Finite-size gap criteria for a 5-state chain with a matrix-product ground state

On an infinite chain with the states |0⟩, |1⟩, |2⟩, |3⟩, |4⟩, Ω has amplitudes ⋯A(s₁)A(s₂)⋯, where
A(0) = [[2,0,0], [0,−1,0], [0,0,1]]
A(1) = [[0,1,0], [0,0,−1], [1,0,0]]
A(2) = [[0,0,1], [1,0,0], [0,−1,0]]
A(3) = [[1,0,0], [0,2,0], [0,0,−2]]
A(4) = [[0,0,1], [−1,0,0], [0,−1,0]]
In H = Σhᵢ, each h projects 2 adjacent sites on the kernel of their density matrix in Ω. Bound the bulk gap Δ.

All bounds are rounded outwards (lower ones down, upper ones up). The percentage width comes from the printed bounds, as does the factor after “at least”, which is rounded down.

The entries of A(s₁)A(s₂) give the 2-site states that occur in Ω:
(1,1): 4|00⟩ + 2|03⟩ + |12⟩ − |14⟩ + |21⟩ + 2|30⟩ + |33⟩ + |41⟩
(1,2): 2|01⟩ − |10⟩ + 2|13⟩ − |22⟩ − |24⟩ + |31⟩ − |42⟩ − |44⟩
(1,3): 2|02⟩ + 2|04⟩ − |11⟩ + |20⟩ − 2|23⟩ + |32⟩ + |34⟩ + |40⟩ − 2|43⟩
(2,1): −|02⟩ + |04⟩ − |11⟩ + 2|20⟩ + |23⟩ + 2|32⟩ − 2|34⟩ − 2|40⟩ − |43⟩
(2,2): |00⟩ − 2|03⟩ + |12⟩ + |14⟩ + |21⟩ − 2|30⟩ + 4|33⟩ − |41⟩
(2,3): |01⟩ − |10⟩ + 2|13⟩ + |22⟩ + |24⟩ − 2|31⟩ − |42⟩ − |44⟩
(3,1): |01⟩ + 2|10⟩ + |13⟩ − |22⟩ + |24⟩ − 2|31⟩ − |42⟩ + |44⟩
(3,2): −|02⟩ − |04⟩ + |11⟩ + |20⟩ − 2|23⟩ + 2|32⟩ + 2|34⟩ + |40⟩ − 2|43⟩
(3,3): |00⟩ − 2|03⟩ + |12⟩ + |14⟩ + |21⟩ − 2|30⟩ + 4|33⟩ + |41⟩
They span 9 of 25 dimensions. Products of length 2 span all 3×3 matrices and 3 sites have exactly 9 zero-energy states. So on any longer stretch those differ only by their end indices, and Ω is the infinite chain's only one. The range of h is the orthogonal complement, spanned by these vectors:
|03⟩ − |30⟩; |12⟩ − |21⟩; |00⟩ − |03⟩ + |14⟩ − |33⟩; |03⟩ + 2|14⟩; |00⟩ − 2|12⟩ − 3|21⟩ + |33⟩
|22⟩ − |24⟩ − |42⟩ + |44⟩; |01⟩ + |22⟩ + |24⟩ + |31⟩ + |44⟩; |10⟩ + |13⟩ + |22⟩ − |24⟩ + |42⟩; |01⟩ − |10⟩ − |13⟩ − |22⟩ − |31⟩ + |42⟩; |10⟩ − |13⟩ − |42⟩ − 2|44⟩
|02⟩ − |04⟩ + |23⟩ − |43⟩; |20⟩ − |32⟩ + |34⟩ − |40⟩; |02⟩ + |11⟩ − |20⟩ + |32⟩ − |40⟩; |11⟩ + |20⟩ − |23⟩ − |32⟩ − |34⟩; |02⟩ − |04⟩ − |23⟩ + |32⟩ − |34⟩ + |43⟩; |02⟩ + |11⟩ + |20⟩ + |23⟩ + |32⟩ + |40⟩ + |43⟩

H² is H plus anticommutators, and only those of overlapping terms can be negative. Projectors obey {h₁,h₂} ≥ −c(h₁ + h₂), where c² is the largest eigenvalue x < 1 of h₁h₂. Its distinct blocks with such an x above 0:
On the 41 states connected to |000⟩ h₁ and h₂ have ranks 26 and 26; x = 0.664
On the 42 states connected to |001⟩ h₁ and h₂ have ranks 27 and 27; x = 0.619
On the 42 states connected to |002⟩ h₁ and h₂ have ranks 27 and 27; x = 0.559
So c ≤ 0.815: H² ≥ (1 − 2c)H has coefficient −0.63 and fails.

Finite-size criteria. Let εₘ be the least nonzero level of m consecutive terms. Here ε₃ ≥ 0.1580, so for weights wⱼ the translates of (Σwⱼhⱼ)² sum to at least ε₃(Σwⱼ)²H/3, by Cauchy–Schwarz. That sum counts the products of terms n apart with weight qₙ = Σwⱼwⱼ₊ₙ. Compared with q₁H², it lacks only products of commuting terms, which are ≥ 0, and h² = h bounds its excess.
Knabe's flat weights: w = (1, 1, 1), q = (3, 2, 1), so 2H² + H ≥ (3²/3)·0.1580H, which is empty unless ε₃ > 1/3.
Gosset and Mozgunov's j(m + 1 − j): w = (3, 4, 3), q = (34, 24, 9), so 24H² + 10H ≥ (10²/3)·0.1580H, which is empty unless ε₃ > 3/10.

The transfer map E(X) = ΣA(s)XA(s)ᵀ is [[5,1,2], [2,5,1], [1,2,5]] on X₁₁,X₂₂,X₃₃ and [[0,−1,0], [0,−5,−1], [1,−2,0]] on X₁₂,X₂₃,X₃₁ (likewise transposed). From (x − 8)(x² − 7x + 13)(x³ + 5x² − 2x − 1)² = 0 its top eigenvalue is λ = 8, with left eigenvector L = diag(1, 1, 1) and right R = diag(1, 1, 1). The next in modulus is −5.34, so the correlation length is 2.47.

One site has density matrix [[6,0,0,−2,0], [0,3,0,0,0], [0,0,3,0,1], [−2,0,0,9,0], [0,0,1,0,3]]/24. A single mode Σₓe^(ikx)(Oₓ − ⟨O⟩)Ω is orthogonal to Ω, so Δ is at most its energy f/S, where f and S are the Fourier sums over all x of ⟨O₀†HOₓ⟩ and of the connected Cₓ = ⟨O₀†Oₓ⟩. The 9 best distinct bounds from the |s⟩⟨t|, with k the best multiple of π/2 or π/3 for each O:
O | ⟨O⟩ | C₀, C₁, C₂ | f | k | S | Δ ≤
|1⟩⟨3| | 0 | 3/8, −1/48, 1/64 | 0.4213 + 0.04891 cos k | π | 733/1416 | 0.720
|1⟩⟨4| | 0 | 1/8, −1/192, 1/256 | 0.1452 + 0.007801 cos k | π | 683/4248 | 0.855
|2⟩⟨3| | 0 | 3/8, −1/48, 11/512 | 0.474 + 0.0699 cos k | π | 773/1416 | 0.741
|3⟩⟨0| | −1/12 | 35/144, 1/18, 7/288 | 0.316 + 0.0281 cos k | 0 | 437/1008 | 0.794
|3⟩⟨1| | 0 | 1/8, −1/48, 1/64 | 0.1256 + 0.008321 cos k | π | 379/1416 | 0.439
|3⟩⟨2| | 0 | 1/8, −1/48, 11/512 | 0.1256 + 0.008321 cos k | π | 419/1416 | 0.397
|3⟩⟨3| | 3/8 | 15/64, 1/32, 7/512 | 0.3118 − 0.02766 cos k | 0 | 153/448 | 0.832
|3⟩⟨4| | 0 | 1/8, −1/48, 23/1536 | 0.1256 + 0.002559 cos k | π | 0.2573 | 0.479
|4⟩⟨3| | 0 | 3/8, −1/48, 23/1536 | 0.469 + 0.0417 cos k | π | 0.507 | 0.843
Optimizing a plane wave of one tensor B that replaces the A's on 1, 2, 3 sites (36, 180, 900 parameters, 6 s) gives Δ ≤ 0.0552, 0.0492, 0.0486 at k = π.

The lower bounds from each length follow, but no length makes a finite-size criterion positive. A semidefinite program also finds a γ for which H² − γH splits into positive m-term pieces and positive distant products, so Δ ≥ γ.
m | largest matrix | εₘ ≥ | unknowns in the program | γ | seconds
2 | 42 | 0.1851 | 51 | fails (≈ −0.34) | 0.06
3 | 209 | 0.1580 | 2301 | 0.0112 | 7

So 0.0112 ≤ Δ ≤ 0.0486, a width of 77% of the upper bound. The level ε₃ exceeds Δ by a factor of at least 3.2.